The curvature of the energy in N for the Bose–Hubbard model on a ring of eight sites

The bonds ⟨ij⟩ are 1–2, 1–8, 2–3, 3–4, 4–5, 5–6, 6–7, 7–8. N bosons have H = −Σ t(bᵢ†bⱼ + bⱼ†bᵢ) + Σ U nᵢ(nᵢ − 1)/2. With E(N) the lowest eigenvalue, is G = E(N + 1) + E(N − 1) − 2E(N) positive?
  (a) N = 2; t = 1; U = 8
  (b) N = 2; t = 2; U = 1

Bounds are rounded outwards (lower ones down, upper ones up). Percentages come from the rounded numbers as printed.

(a) Take N = 1. Use the symmetric wavefunction ψ of the N positions, labelled by the sites' occupations. A hop from a site with n bosons then carries a factor n. No off-diagonal element is positive, so by Perron–Frobenius some ground state is nonnegative and has every symmetry. Up to the site permutations (1 2 3 4 5 6 7 8) and (1 3)(4 8)(5 7), the amplitudes (with their weights) are ψ₁ on 10000000 (8). The weight w counts the configurations that share an amplitude, times N!/Π nᵢ!. H is symmetric for the squared norm Σ wψ², and ⟨H⟩ = Σ wψ(Hψ)/Σ wψ². On the amplitudes, H acts as
  (Hψ)₁ = −2ψ₁
So E(1) = −2.

Take N = 2. The amplitudes (with their weights) are ψ₁ on 20000000 (8), ψ₂ on 11000000 (16), ψ₃ on 10100000 (16), ψ₄ on 10010000 (16), ψ₅ on 10001000 (8). Now
  (Hψ)₁ = 8ψ₁ − 4ψ₂
  (Hψ)₂ = −2ψ₁ − 2ψ₃
  (Hψ)₃ = −2ψ₂ − 2ψ₄
  (Hψ)₄ = −2ψ₃ − 2ψ₅
  (Hψ)₅ = −4ψ₄
For any positive ψ, the lowest level is a weighted average of the entry-by-entry ratios Hψ/ψ, as the overlap of ψ with that nonnegative ground state shows. So the least ratio is a lower bound (Barta), while ⟨H⟩ is an upper bound. ψ = (6, 17, 26, 32, 34) gives Hψ = (−20, −64, −98, −120, −128), with ratios of about −3.33, −3.76, −3.77, −3.75, −3.76. The least gives E(2) ≥ −49/13 ≥ −3.7693, and ⟨H⟩ = (−960 − 17408 − 40768 − 61440 − 34816)/(288 + 4624 + 10816 + 16384 + 9248) = −9712/2585 ≤ −3.7570.

Take N = 3. The amplitudes (with their weights) are ψ₁ on 30000000 (8), ψ₂ on 21000000 (48), ψ₃ on 20100000 (48), ψ₄ on 20010000 (48), ψ₅ on 20001000 (24), ψ₆ on 11100000 (48), ψ₇ on 11010000 (96), ψ₈ on 11001000 (96), ψ₉ on 10101000 (48), ψ₁₀ on 10100100 (48). Now
  (Hψ)₁ = 24ψ₁ − 6ψ₂
  (Hψ)₂ = −ψ₁ + 6ψ₂ − ψ₃ − 2ψ₆
  (Hψ)₃ = −ψ₂ + 8ψ₃ − ψ₄ − 2ψ₆ − 2ψ₇
  (Hψ)₄ = −ψ₃ + 8ψ₄ − ψ₅ − 2ψ₇ − 2ψ₈
  (Hψ)₅ = −2ψ₄ + 8ψ₅ − 4ψ₈
  (Hψ)₆ = −2ψ₂ − 2ψ₃ − 2ψ₇
  (Hψ)₇ = −ψ₃ − ψ₄ − ψ₆ − ψ₇ − ψ₈ − ψ₉
  (Hψ)₈ = −ψ₄ − ψ₅ − ψ₇ − ψ₈ − ψ₉ − ψ₁₀
  (Hψ)₉ = −2ψ₇ − 2ψ₈ − 2ψ₁₀
  (Hψ)₁₀ = −2ψ₈ − 2ψ₉ − 2ψ₁₀
ψ = (1, 3, 6, 8, 9, 11, 19, 24, 30, 34) gives Hψ = (6, −11, −23, −37, −40, −56, −98, −124, −154, −176), with ratios of about 6, −3.67, −3.83, −4.625, −4.44, −5.09, −5.16, −5.17, −5.13, −5.18. The least gives E(3) ≥ −88/17 ≥ −5.1765, and ⟨H⟩ = (48 − 1584 − 6624 − 14208 − 8640 − 29568 − 178752 − 285696 − 221760 − 287232)/(8 + 432 + 1728 + 3072 + 1944 + 5808 + 34656 + 55296 + 43200 + 55488) ≤ −5.1282.

Hence G ≥ −5.1765 − 2 − 2·(−3.757) = 0.3375 and G ≤ −5.1282 − 2 − 2·(−3.7693) = 0.4104, a range of 19% of the uncertified numerical value 0.383. So G > 0, and at any chemical potential μ strictly between −1.757 and −1.4195, E − μN is lower at N = 2 than at 1 or 3.

(b) Take N = 1. Up to the site permutations (1 2 3 4 5 6 7 8) and (1 3)(4 8)(5 7), the amplitudes (with their weights) are ψ₁ on 10000000 (8). Now
  (Hψ)₁ = −4ψ₁
So E(1) = −4.

Take N = 2. The amplitudes (with their weights) are ψ₁ on 20000000 (8), ψ₂ on 11000000 (16), ψ₃ on 10100000 (16), ψ₄ on 10010000 (16), ψ₅ on 10001000 (8). Now
  (Hψ)₁ = ψ₁ − 8ψ₂
  (Hψ)₂ = −4ψ₁ − 4ψ₃
  (Hψ)₃ = −4ψ₂ − 4ψ₄
  (Hψ)₄ = −4ψ₃ − 4ψ₅
  (Hψ)₅ = −8ψ₄
ψ = (1, 1, 1, 1, 1) gives Hψ = (−7, −8, −8, −8, −8), with ratios −7, −8, −8, −8, −8. The least gives E(2) ≥ −8, and ⟨H⟩ = (−56 − 128 − 128 − 128 − 64)/(8 + 16 + 16 + 16 + 8) = −63/8 = −7.875.

Take N = 3. The amplitudes (with their weights) are ψ₁ on 30000000 (8), ψ₂ on 21000000 (48), ψ₃ on 20100000 (48), ψ₄ on 20010000 (48), ψ₅ on 20001000 (24), ψ₆ on 11100000 (48), ψ₇ on 11010000 (96), ψ₈ on 11001000 (96), ψ₉ on 10101000 (48), ψ₁₀ on 10100100 (48). Now
  (Hψ)₁ = 3ψ₁ − 12ψ₂
  (Hψ)₂ = −2ψ₁ − 3ψ₂ − 2ψ₃ − 4ψ₆
  (Hψ)₃ = −2ψ₂ + ψ₃ − 2ψ₄ − 4ψ₆ − 4ψ₇
  (Hψ)₄ = −2ψ₃ + ψ₄ − 2ψ₅ − 4ψ₇ − 4ψ₈
  (Hψ)₅ = −4ψ₄ + ψ₅ − 8ψ₈
  (Hψ)₆ = −4ψ₂ − 4ψ₃ − 4ψ₇
  (Hψ)₇ = −2ψ₃ − 2ψ₄ − 2ψ₆ − 2ψ₇ − 2ψ₈ − 2ψ₉
  (Hψ)₈ = −2ψ₄ − 2ψ₅ − 2ψ₇ − 2ψ₈ − 2ψ₉ − 2ψ₁₀
  (Hψ)₉ = −4ψ₇ − 4ψ₈ − 4ψ₁₀
  (Hψ)₁₀ = −4ψ₈ − 4ψ₉ − 4ψ₁₀
ψ = (21, 25, 28, 30, 31, 29, 32, 34, 35, 36) gives Hψ = (−237, −289, −326, −352, −361, −340, −376, −396, −408, −420), with ratios of about −11.29, −11.56, −11.64, −11.73, −11.65, −11.72, −11.75, −11.65, −11.66, −11.67. The least gives E(3) ≥ −47/4 = −11.75, and ⟨H⟩ = (−39816 − 346800 − 438144 − 506880 − 268584 − 473280 − 1155072 − 1292544 − 685440 − 725760)/(3528 + 30000 + 37632 + 43200 + 23064 + 40368 + 98304 + 110976 + 58800 + 62208) ≤ −11.6759.

Hence G ≥ −11.75 − 4 − 2·(−7.875) = 0 and G ≤ −11.6759 − 4 − 2·(−8) = 0.3241, a range of 295% of the numerical value 0.110. These bounds leave its sign open.